A spin-2 Bose gas with collision energies 0, 4, 3: bounds for all particle numbers

N bosons of spin f = 2 share one spatial mode, so each has 5 states. With n_F the number of pairs of total spin F = 0, 2, 4,
H = 4 n₂ + 3 n₄.
Bound the ground-state energy E_N for every N, and the energy per pair e = lim 2E_N/N².

After allowing for any numerical error, bounds are rounded outwards (lower ones down, upper ones up).

The energy per pair is linear in the fractions x_F of pairs with each F, and any condensate bounds it from above. In one Zeeman state the x_F are squared Clebsch–Gordan coefficients, and the energies are about 3 for |2⟩, 3.429 for |1⟩ and 2.686 for |0⟩. The lowest has x = (1/5, 2/7, 18/35) and the energy 94/35. The state √p |2⟩ + √(1 − p) |−2⟩ has 3 p² + 3 (1 − p)² + (166/35) p(1 − p), which is 94/35 ≤ 2.686 at p = 1/2. A search over all 5 amplitudes finds nothing below the best of these, so e ≤ 2.686, with x ≈ (0.200, 0.286, 0.514).

For k = 1, …, 4, the rank-k multipole's square, N + 2 Σ R_k(F) n_F with the 6j symbol R_k(F) = 5{2 2 F; 2 2 k}, isn't negative. So G_k = Σ R_k(F) x_F ≥ −1/(N − 1), which tends to 0. Minimizing over the x_F under such conditions bounds e from below. Start from e ≥ 0 at x₀ = 1, and each time impose the violated one that gains most.
1. G₃ = (−14 x₀ + 8 x₂ + x₄)/14 is −1 there. Imposing G₃ ≥ 0 gives e ≥ 2.545, at x₀ = 4/11 and x₂ = 7/11. In its place, G₁ (which was −1.0) would give 1.800.
2. G₁ = (−6 x₀ − 3 x₂ + 4 x₄)/6 is −15/22 there. Imposing G₁ ≥ 0 gives e ≥ 2.685, at x₀ = 1/5, x₂ = 2/7 and x₄ = 18/35.
All 4 now hold. As Σ x_F = 1,
4 x₂ + 3 x₄ = 94/35 + (62/25) G₃ + (36/175) G₁,
so for every N, (94/35) N(N − 1) − (94/35) N ≤ 2E_N ≤ (94/35) N(N − 1).

The two sides meet: e = 94/35, against a mean of 47/15 over all pair states. So the condensate |0⟩ is a global minimum, and any other also has G₁ = G₃ = 0. Unrounded, the best condensate has G₁ = 0, G₂ ≈ 0.29, G₃ = 0, G₄ ≈ 0.29.

At finite N, the bounds on E_N are:
N | ≥ (same certificate) | ≥ (linear program at this N) | ≤ (diagonalization) | ≤ (condensate)
9 | 84.6 | 84.6 | 86.0 | 96.7
12 | 161.1 | 161.1 | 161.2 | 177.3
16 | 300.8 | 300.8 | 300.9 | 322.3
24 | 709.0 | 709.0 | 709.1 | 741.3
40 | 2041.1 | 2041.1 | 2041.2 | 2094.9